The saturation field of the spin-1 Ising–Heisenberg two-leg ladder with single-ion anisotropy

Each cell n ∈ ℤ has spins aₙ and bₙ of length 1 (ħ = 1), and

H = H₀ − h Sᶻ_total, with H₀ = Σₙ [−aᶻₙaᶻₙ₊₁ − bᶻₙbᶻₙ₊₁ + 2 aₙ·bₙ − 0.5 [(aᶻₙ)² + (bᶻₙ)²]].

Bracket h_sat, the least h at which the polarized state is a ground state.

Bounds and percentage ranges are rounded outwards (lower ends down, upper ends up). Excesses come from the printed numbers.

The polarized state has ⟨H₀⟩ = −2 × 1 + 2 × 1 − 2 × 0.5 × 1 = −1 per cell. A magnon (one spin lowered by a step) of momentum k costs an eigenvalue of h + T, where the Hermitian matrix T has

T_aa = 0.5, T_bb = 0.5, T_ab = 2.

At every k, det(h + T) = (h − 1.5)(h + 2.5). The largest root in h is the same at every k (a flat band). Below it a magnon lowers the energy, so h_sat ≥ h₁ = 1.5.

For each spin let ν = s − Sᶻ and β = S⁺/√(2s). Then, summing the quadratic form over sites, H = const + β†(h + T)β + V, with

V = Σₙ [−ν(aₙ)ν(aₙ₊₁) − ν(bₙ)ν(bₙ₊₁) + 2 ν(aₙ)ν(bₙ) + (h − 0.5) ν(aₙ)(ν(aₙ) − 1)/2 + (h − 0.5) ν(bₙ)(ν(bₙ) − 1)/2].

At h = 1.5, with |A|² = A†A, β†(h + T)β = Σₙ [|a⁺ₙ + b⁺ₙ|²]. Magnons attract through ν(aₙ)ν(aₙ₊₁) and ν(bₙ)ν(bₙ₊₁), so h₁ might not suffice.

N magnons that change H₀ by E prove h_sat ≥ −E/N. A site named twice is lowered twice. On Bloch sums of the magnon pairs a₁a₂, a₁b₂, b₁a₂ and b₁b₂ with momentum 0, H₀ changes by [[0, 2, 2, 0], [2, 1, 0, 2], [2, 0, 1, 2], [0, 2, 2, 0]], with lowest level at most −3.5311, so h_sat ≥ 1.7655, above h₁. Each row below limits the span from the first magnon to the last, in sites ordered a₁, b₁, a₂, …, which cramps the larger N.

N | greatest span | states | momentum | mean span | h_sat ≥ | above h₁?
2 | 48 | 98 | 0 | 2.0 | 1.7655 | yes
3 | 24 | 648 | 0 | 4.0 | 1.8541 | yes
4 | 12 | 860 | 0 | 6.0 | 1.8984 | yes
5 | 8 | 756 | 0 | 6.0 | 1.7987 | yes
6 | 6 | 432 | 0 | 4.2 | 1.7369 | yes

The four magnons favour a₁a₂a₃a₄ (9.0%), b₁b₂b₃b₄ (9.0%) and a₁a₂a₃b₄ (6.9%), with the rest spread over other configurations. A matrix-product state of bond dimension 16 has ⟨H₀⟩ ≤ −5.58243 and ⟨Sᶻ⟩ ≥ −0.00001 per cell, which gives h_sat ≥ (−1 + 5.58243)/(2 + 0.00001) ≥ 2.2912.

From above, H is the sum of the translates of

K = −aᶻ₁aᶻ₂ − bᶻ₁bᶻ₂ + a₁·b₁ + a₂·b₂ − (1/4) [(aᶻ₁)² + (aᶻ₂)² + (bᶻ₁)² + (bᶻ₂)²] − h[(1/2) (aᶻ₁ + aᶻ₂ + bᶻ₁ + bᶻ₂)],

whose polarized state lies below all its states with 1, 2, 3 and 4 magnons beyond h ≈ 1.500, 2.062, 1.896 and 2.331 respectively (no larger number needs more than the highest of these), so h_sat ≤ 2.331. Longer runs of sites, and added terms that cancel between translates, give these upper bounds:

best cluster tried of each length | equal shares | best terms added | excess over 2.2912 | time
a₁…b₂ | 2.331 | 2.331 | 1.7% | 0.1 s
a₁…a₃ | 2.829 | 2.3007 | 0.41% | 0.2 s
a₁…b₃ | 2.313 | 2.3007 | 0.41% | 1 s

So 2.2912 ≤ h_sat ≤ 2.3007, which exceeds h₁ by 52.7 to 53.4%. The lower bound comes from the matrix-product state, and the upper from the row a₁…a₃, by separate certificates that are not printed.

With coupling g on (aᶻₙ)² + (bᶻₙ)², and 2, 3 and 4 magnons kept within spans of only 32, 16 and 10 sites, which can understate or hide their binding:

g | h₁ | reached at | from 2 to 4 magnons | best upper bound on a₁…b₃
−0.25 | 1.75 | every k | 2.1484 (N = 4) | 2.3260
−0.75 | 1.25 | every k | 1.6484 (N = 4) | 2.2792
−1 | 1 | every k | 1.4380 (N = 4) | 2.2606
−1.5 | 0.5 | every k | 1.3495 (N = 4) | 2.2303